N-representability conditions along a potential curve: starting from one C–C σ bond and one C–S σ bond of the molecule C1=CSC1

We compare three geometries.
A. The molecule C₃H₄S (SMILES C1=CSC1, with its heavy atoms numbered from the left). Bond lengths in Å: S–C4 1.85; C1–C4 1.50.
B. The molecule C₃H₄S, with its C1–C4 bond stretched from 1.50 to 1.90 Å. Bond lengths in Å: S–C4 1.84.
C. The molecule C₃H₄S, with its C1–C4 bond stretched from 1.50 to 2.30 Å. Bond lengths in Å: S–C4 1.84.

We keep 4 electrons in 4 localized RHF/6-31G* orbitals, and freeze the other 34. Filled in the mean field: 1 = σ(S–C4), 2 = σ(C1–C4). Empty: 3 = σ*(C1–C4), 4 = σ*(S–C4).

H = Σ h_pq E_pq + ½ Σ (pq|rs)(E_pq E_rs − δ_qr E_ps), where E_pq = a_p†a_q + b_p†b_q, and a and b annihilate up and down electrons. Our bounds are for this finite model, defined by these rounded integrals, with h_pq = h_qp, (pq|rs) = (qp|rs) = (rs|pq) and all others zero. Repulsion integrals under 10 were replaced by their mean field. All energies are in millihartree. H leaves out the nuclear repulsion and the frozen electrons' energy, which change with the geometry, so only the gaps can be compared between geometries. Each integral is given at A/B/C.
h11 = −2001/−1986/−1972, h22 = −2216/−1779/−1509, h33 = −1235/−1297/−1243, h44 = −1334/−1270/−1229, h12 = −165/−149/−124, h13 = 62/42/35, h14 = 221/180/155, h23 = 130/157/178, h24 = 52/43/34, h34 = 5/5/19
(11|11) = 596/608/615, (11|22) = 384/360/342, (11|33) = 383/363/342, (11|44) = 512/518/522, (22|22) = 711/560/461, (22|33) = 639/534/457, (22|44) = 392/353/330, (33|33) = 630/553/493, (33|44) = 394/362/335, (44|44) = 496/496/498
(12|12) = 15/14/15, (13|13) = 14/15/15, (14|14) = 128/128/128, (23|23) = 151/155/156, (24|24) = 18/14/12, (34|34) = 20/17/15
(11|12) = 28/24/22, (11|13) = −12/0/0, (11|14) = −28/−31/−32, (11|23) = −71/−85/−96, (11|24) = −26/−22/−17, (11|34) = 14/10/0, (22|12) = 16/24/23, (22|13) = −25/−26/−23, (22|14) = −103/−80/−67, (33|12) = 12/17/16, (33|13) = −19/−21/−20, (33|14) = −108/−90/−74, (33|23) = 0/11/19, (44|12) = 19/16/15, (44|14) = −48/−44/−43, (44|23) = −83/−93/−100, (44|24) = −17/−14/−11
(12|13) = −12/−13/−13, (12|23) = 0/−10/−11, (12|24) = −15/−12/−11, (12|34) = 14/12/11, (13|24) = 12/11/10, (13|34) = −15/−14/−13, (14|23) = 45/49/52, (24|34) = −17/−14/−13

We want one set of conditions that bounds the energy E of the lowest singlet well at all three geometries. Which are needed where? The variational 2-RDM (two-electron reduced density matrix) lower bound, or bootstrap, is a semidefinite program. Its unknowns are the one- and two-body moments (expectation values), and it minimizes ⟨H⟩ under conditions that the true state meets. The moments that it finds, the minimizer, need not be those of any state. They can be taken real, and averaged over spin rotations. We start with the sum rules ⟨N⟩ = 4, ⟨E_pq N⟩ = 4⟨E_pq⟩ and ⟨S²⟩ = 0, and with ⟨O†O⟩ ≥ 0 for every O that removes two electrons (the P condition), adds two (Q) or moves one (G). At each step we try further conditions, going on to larger ones, up to a limit, if none gains much. We shortlist them by their results, and from that list keep the cheapest that lowers the largest gap at least three quarters as much as the best.

For orbital 1, say, α1 = a1†a1, β1 = b1†b1, α1′ = 1 − α1, n1 = E11, m1 = 2 − n1, S1 is its spin, and z1, s1 and d1 project on zero, single and double occupation. Numbers are computed in floating point unless they are called proved. Proved bounds are rounded outwards. Unproved energies and gains can be off by 1 in their last digit, as we round them so that they add up. Working uses the printed numbers, an expectation value given without working uses the unrounded moments, and a 0 may be a small number rounded.

The upper bounds come from trial states. Their main configurations are given as the number of electrons in each orbital, with their weights rounded down.
At A, the lowest singlet eigenvector is at −5649.367, with 2200 98.1%, 0202 0.98%, 2020 0.61%, 1111 0.17%.
At B, the lowest singlet eigenvector is at −4991.475, with 2200 96.3%, 2020 2.3%, 0202 0.89%, 1111 0.32%, 1120 0.03%, 0022 0.02%.
At C, the lowest singlet eigenvector is at −4605.731, with 2200 92.5%, 2020 6.0%, 0202 0.80%, 1111 0.39%, 1120 0.08%, 0022 0.06%.

Step 1. P, Q and G leave gaps of 0.896, 1.260 and 1.604.

We look at A. We show a few of the moments, rounded, in units of 10⁻⁴. We mostly pick ones that differ a lot from the trial state's, or that a test below depends on.
moment | meaning | trial state | minimizer
d4 | σ*(S–C4) doubly occupied | 102 | 109
m1m2 | holes in σ(S–C4) times holes in σ(C1–C4) | 23 | 57
m1n3 | holes in σ(S–C4) times electrons in σ*(C1–C4) | 23 | 56
n3n4 | electrons in σ*(C1–C4) times electrons in σ*(S–C4) | 21 | 55
S2·S4 | spin correlation of σ(C1–C4) and σ*(S–C4) | 4 | 8
E32² | a pair from σ(C1–C4) to σ*(C1–C4) | −1573 | −1630
E41² | a pair from σ(S–C4) to σ*(S–C4) | −1983 | −2039
Against the trial state, the minimizer changes the terms of H that move no electrons by +1.01. Among the others, it saves most on moving a pair from σ(C1–C4) to σ*(C1–C4) (−0.86), then a pair from σ(S–C4) to σ*(S–C4) (−0.72).
With K = n3 + n4 electrons excited, ⟨K(K − 1)⟩/⟨K⟩ would be 1 for double excitations alone. It is 1.02 in the trial state and 1.23 in the minimizer, whose excitations come in larger bunches.

To find the numbered tests, we scan thousands of simple inequalities at the minimizer, and pick a few that it breaks, favouring short ones with a large estimated gain.

(1) The spin of σ(C1–C4) can couple to σ*(S–C4) only while that holds one electron, and S2·S4 is −¾ in a singlet and ¼ in a triplet. So S2·S4 ≤ ¼ s4.
⟨¼ s4 − S2·S4⟩ = ¼(12) − 8 = −5, which is impossible. The trial state gives 0.3.

We look at B.
moment | meaning | trial state | minimizer
d3 | σ*(C1–C4) doubly occupied | 238 | 252
m1m2 | holes in σ(S–C4) times holes in σ(C1–C4) | 48 | 110
n3n4 | electrons in σ*(C1–C4) times electrons in σ*(S–C4) | 45 | 103
S2·S3 | spin correlation of σ(C1–C4) and σ*(C1–C4) | −15 | −14
E41² | a pair from σ(S–C4) to σ*(S–C4) | −1910 | −1995
Against the trial state, the minimizer changes the terms of H that move no electrons by +1.63. Among the others, it saves most on moving a pair from σ(S–C4) to σ*(S–C4) (−1.09), then a pair from σ(C1–C4) to σ*(C1–C4) (−0.97), then two electrons from σ(S–C4) and σ(C1–C4) to σ*(C1–C4) and σ*(S–C4) (−0.66).
⟨K(K − 1)⟩/⟨K⟩ is 1.21, against 1.03 in the trial state.

(2) The spin of σ*(C1–C4) can't pair fully with σ(C1–C4) and σ*(S–C4) at once. They have spin j ≤ 1, and its product with a spin ½ is at least −(j + 1)/2. So S3·(S2 + S4) ≥ −s3.
⟨s3 + S2·S3 + S3·S4⟩ = 21 + (−14) + (−16) = −9, which is impossible. The trial state gives 0.5.

We look at C. The unit is now 10⁻⁵.
moment | meaning | trial state | minimizer
d4 | σ*(S–C4) doubly occupied | 886 | 1037
z1 | σ(S–C4) empty | 882 | 1033
m2n4 | holes in σ(C1–C4) times electrons in σ*(S–C4) | 782 | 1458
n3n4 | electrons in σ*(C1–C4) times electrons in σ*(S–C4) | 706 | 1394
E41E32 | electrons from σ(S–C4) to σ*(S–C4) and from σ(C1–C4) to σ*(C1–C4) | −10161 | −11582
Against the trial state, the minimizer changes the terms of H that move no electrons by +2.05. Among the others, it saves most on moving two electrons from σ(S–C4) and σ(C1–C4) to σ*(C1–C4) and σ*(S–C4) (−1.71), then a pair from σ(S–C4) to σ*(S–C4) (−1.20), then a pair from σ(C1–C4) to σ*(C1–C4) (−0.78).

(3) The spin of σ(S–C4) can't pair fully with σ(C1–C4) and σ*(S–C4) at once. They have spin j ≤ 1. So S1·(S2 + S4) ≥ −s1.
⟨s1 + S1·S2 + S1·S4⟩ = 374 + (−257) + (−197) = −80, which is impossible. The trial state gives 27.8.

Erdahl's T2 condition is ⟨O†O + OO†⟩ ≥ 0 for any sum O of products of a creator followed by two annihilators. The three-body terms cancel.
(4) This tests the amplitude for moving two electrons from σ(S–C4) and σ*(C1–C4) to σ(C1–C4) and σ*(S–C4) with the T2 operators u = b4†a1a4, v = b3†a2a3 and w = b3†a2a4, writing (u,v) for ⟨u†v + vu†⟩.
(u,u) = ⟨α1α4β4′ + α1′α4′β4⟩ = ⟨α4 − α1′α4 + α1′β4 − α4β4⟩ = 1205 − 1170 + 1039 − 1037 = 37
(v,v) = ⟨α2α3β3′ + α2′α3′β3⟩ = ⟨α3 − α2′α3 + α2′β3 − α3β3⟩ = 6526 − 6476 + 6356 − 6371 = 35
(w,w) = ⟨α2β3′α4 + α2′β3α4′⟩ = ⟨α4 + α2′β3 − α2′α4 − β3α4⟩ = 1205 + 6356 − 308 − 424 = 6829
(u,v) = 0
(u,w) = ⟨−a2†b4†b3a1⟩ = 956
(v,w) = ⟨a4†a3 − a4†a3α2′ − a4†a3β3⟩ = −560 − (−410) − (−512) = 362
For O = 7u + 3v − w, (O,O) = 49(37) + 9(35) + 6829 + 42(0) − 14(956) − 6(362) = −6599, which is impossible. The trial state gives 1183. Mixing in 6599/7782 ≈ 85% of the trial state would repair it, so alone it can close at most that much of the gap.

T1 is like T2, but for products of three annihilators. T2′ extends T2 by letting each of its two squares add its own single annihilators, on any of the same orbitals, to O. Braces limit O to some orbitals. Three sets in braces give the orbitals for each of O's three factors. Doublet or quartet limits O to that spin. We can ask that a few orbitals have a positive reduced density matrix, with only the electron numbers and spins that the other orbitals can complete. Its higher moments are new unknowns, shared with any other condition on those orbitals.
A condition's cost is its number of Lagrange multipliers: one for an equation or inequality, and r(r + 1)/2 for each spin block with r rows, which makes 424 for P, Q and G. Its gain is the rise in the bound when we add it and solve again.
To search for good orbitals for a type of condition, we estimate the gains of many choices at one geometry, solve with up to three of the most promising, and list the best at that geometry. Other candidates may just take the orbitals of a numbered test. In all we solve with 17 conditions, and list 12.
condition | cost | gain at A | gain at B | gain at C | largest gap
(1) alone | 1 | 0.021 | 0.045 | 0.081 | 1.523
(4) alone | 1 | 0.147 | 0.228 | 0.266 | 1.338
quartet T1 | 10 | 0.000 | 0.000 | 0.000 | 1.604
(2) for every choice of orbitals | 12 | 0.022 | 0.065 | 0.147 | 1.457
(3) for every choice of orbitals | 12 | 0.022 | 0.065 | 0.147 | 1.457
density matrix of {2,4} | 15 | 0.023 | 0.051 | 0.103 | 1.501
T1 on {1}{1,4}{2,3} | 24 | 0.374 | 0.420 | 0.244 | 1.360
(4) for every choice of orbitals | 24 | 0.261 | 0.376 | 0.470 | 1.134
T2 on {1,3,4}†{2}{3} | 27 | 0.026 | 0.051 | 0.123 | 1.481
density matrix of {2,3,4} | 78 | 0.637 | 0.593 | 0.557 | 1.047
density matrix of {1,2,4} | 78 | 0.588 | 0.685 | 0.662 | 0.942
T2′ on {1,3} | 81 | 0.007 | 0.047 | 0.106 | 1.498
We keep the density matrix of {1,2,4}, and the gaps become 0.308, 0.575 and 0.942.

Step 2. The largest gap is at C. The unit is now 10⁻⁴.
moment | meaning | trial state | minimizer
d3 | σ*(C1–C4) doubly occupied | 620 | 640
m2n4 | holes in σ(C1–C4) times electrons in σ*(S–C4) | 78 | 140
n3n4 | electrons in σ*(C1–C4) times electrons in σ*(S–C4) | 71 | 130
E31n3 | an electron from σ(S–C4) to σ*(C1–C4), times electrons in σ*(C1–C4) | 5 | 22
E41E32 | electrons from σ(S–C4) to σ*(S–C4) and from σ(C1–C4) to σ*(C1–C4) | −1016 | −1110

(5) This tests the amplitude for moving two electrons from σ(S–C4) and σ*(C1–C4) to σ(C1–C4) and σ*(S–C4) with the T2 operators u = b3†a2a3, v = b1†a2a3 and w = b4†a1a3.
(u,u) = ⟨α2α3β3′ + α2′α3′β3⟩ = ⟨α3 − α2′α3 + α2′β3 − α3β3⟩ = 657 − 650 + 638 − 640 = 5
(v,v) = ⟨β1′α2α3 + β1α2′α3′⟩ = ⟨α2′ − β1′α2′ + β1′α3 − α2′α3⟩ = 655 − 41 + 39 − 650 = 3
(w,w) = ⟨α1α3β4′ + α1′α3′β4⟩ = ⟨α3 − α1′α3 + α1′β4 − α3β4⟩ = 657 − 35 + 102 − 38 = 686
(u,v) = ⟨b3†b1α2′ − b3†b1α3⟩ = 2 − 11 = −9
(u,w) = ⟨−a2†b4†b3a1⟩ = 86
(v,w) = ⟨−a2†b4†b1a1⟩ = −6
For O = 9u + 4v − w, (O,O) = 81(5) + 16(3) + 686 + 72(−9) − 18(86) − 8(−6) = −1009, which is impossible. The trial state gives 273.

We solve with 14 conditions, and list 7.
condition | cost | gain at A | gain at B | gain at C | largest gap
(5) with any coefficients | 6 | 0.145 | 0.145 | 0.138 | 0.804
quartet T1 | 10 | 0.000 | 0.000 | 0.000 | 0.942
T2 on {1,3,4}†{2}{3} | 27 | 0.003 | 0.015 | 0.020 | 0.922
T2 on {2,3}†{3}{1,4} | 46 | 0.157 | 0.138 | 0.140 | 0.802
T2′ on {1,2} | 81 | 0.000 | 0.000 | 0.000 | 0.942
T2′ on {1,2,3}†{3,4}{3,4} | 216 | 0.112 | 0.242 | 0.407 | 0.535
all of T1 | 220 | 0.273 | 0.489 | 0.830 | 0.112
We keep all of T1, and the gaps become 0.035, 0.086 and 0.112.

The non-parallelity error, the largest gap less the smallest, has gone from 0.708 to 0.077. For comparison, P, Q and G would leave 0.049, 0.106 and 0.135 with all of T1 at a cost of 220, or 0.000, 0.010 and 0.017 with all of T2′ at a cost of 2928.

For the conditions that we kept, the Lagrange multipliers write H as a constant plus terms with nonnegative expectation values (a sum-of-squares certificate, too long to print). Rounding them and the trial states, checking in exact arithmetic and rounding the result outwards proves −5649.402 ≤ E(A) ≤ −5649.366, −4991.561 ≤ E(B) ≤ −4991.474 and −4605.844 ≤ E(C) ≤ −4605.731.
Evaluating the certificate in the trial state shows where the remaining gap at C is, rounded so as to add up: 0.004 in P, 0.020 in Q, 0.072 in G, 0.012 in the density matrix of {1,2,4} and 0.004 in all of T1.